Two qubits with antisymmetric exchange, and one mode with transverse coupling

With Pauli matrices X, Y, Z and an untruncated oscillator a, in units of a's quantum,
H = 0.25(X₁Z₂ − Z₁X₂) + a†a + 0.4(X₁ + X₂)(a + a†).
Bound the ground energy E from below, by sums of squares and by constraints on the ground state's moments.

Bounds are rounded outwards (lower ones down, upper ones up). Gaps and percentages come from the printed numbers, unless stated otherwise.

H is real and commutes with Y₁Y₂(−1)^(a†a). A Ritz state with up to 10 quanta gives E ≤ −0.82494423, which is S ≈ 0.325 below the uncoupled level at −0.500. Dropping the square A†A with A = 0.4(X₁ + X₂) + a leaves −0.32 − 0.32X₁X₂ + 0.25(X₁Z₂ − Z₁X₂), so E ≥ −0.9137, a gap of 0.27 S.

Any other squares A†A may be dropped too, if what remains acts on the qubits alone. Letting A combine a, a† and qubit operators of the same symmetry gives −0.8369, closing 87% of that gap. Further terms in A, the best pair first, with the runners-up in brackets:
X₁X₂a and X₁X₂a†: −0.8262, 99% closed (in their place, the pair with X₁Z₂a would reach about −0.8298 and that with Z₁X₂a −0.8298).
Y₁Y₂a and Y₁Y₂a†: −0.82532, 99.6% closed (in their place, the pair with Z₁Z₂a would reach about −0.82532 and that with iY₁a −0.82581).

Allowing every A that is linear in the oscillator is the same as minimizing ⟨H⟩ over moments of degree 2 with all ⟨A†A⟩ ≥ 0, and gives −0.82508. An eigenstate also has ⟨[H, O]⟩ = 0, which that optimum violates. Of the most violated cases, these four gain most, with shares from unrounded bounds:
[H, X₂a] = −0.4 − 0.4X₁X₂ − X₂a + 0.5iX₁Y₂a has the mean 7.9e-4. Imposed alone, it closes under 1% of what is left.
[H, X₁a] = −0.4 − 0.4X₁X₂ − X₁a − 0.5iY₁X₂a has the mean 7.9e-4. Imposed alone, it closes under 1% of what is left.
[H, X₁X₂a²] = −0.8(X₁a + X₂a) − 0.5i(Y₁a² − Y₂a²) − 2X₁X₂a² has the mean −0.0013. Imposed alone, it closes under 1% of what is left.
[H, iZ₁Y₂a] = 0.4(Y₁Y₂ − Z₁Z₂) + 0.5Z₂a − iZ₁Y₂a + 0.8(Y₁Y₂a² + Y₁Y₂a†a − Z₁Z₂a² − Z₁Z₂a†a) has the mean 8.0e-4. Imposed alone, it closes under 1% of what is left.
A ground state has ⟨O†[H, O]⟩ ≥ 0 as well, since O cannot lower its energy. One case limits the fourth moment:
O = a²: ⟨0.8(X₁a†²a + X₂a†²a) + 2a†²a²⟩ ≤ 0.

In the table O runs over the products whose commutator fits the degree, and ⟨Oᵢ†[H, Oⱼ]⟩ is a positive matrix.
constraints | moments | lower bound | gap/S | time
degree 2: squares | 27 | −0.82508 | 4.2e-4 | 9 ms
and [H, O] | 27 | −0.82505 | 3.3e-4 | 10 ms
and O†[H, O] | 27 | −0.82505 | 3.3e-4 | 20 ms
degree 4: squares alone | 65 | −0.82508 | 4.2e-4 | 30 ms
and O†[H, O] for O = a² | 65 | −0.8249491 | 1.5e-5 | 20 ms
and [H, O] | 65 | −0.8249471 | 8.8e-6 | 20 ms
and O†[H, O] | 65 | −0.82494431* | 2.5e-7 | 90 ms
*Proved, but the solver was too inaccurate to tell whether these constraints give more.
Squares of degree 4 alone gain nothing, as their quartic terms cannot cancel. The solver's residuals are bounded with the ground state's ‖aᵏψ‖ ≤ 0.8ᵏ, which follows from taking those powers for O. Maximizing ⟨H⟩ under the last row's constraints gives E ≤ −0.8249441 with no trial state.

With ⟨H⟩ held below the Ritz bound, the sixth row encloses these moments of the equal mixture of ground states:
moment | first row's optimum (uncertified) | proved
⟨X₁Z₂⟩ | −0.646 | [−0.6464, −0.6463]
⟨Z₁X₂⟩ | 0.646 | [0.6463, 0.6464]
⟨X₁a⟩ | −0.557 | [−0.5562, −0.5561]
⟨X₂a⟩ | −0.557 | [−0.5562, −0.5561]
⟨a²⟩ | 0.445 | [0.4449, 0.4450]
⟨a†a⟩ | 0.389 | [0.3880, 0.3881]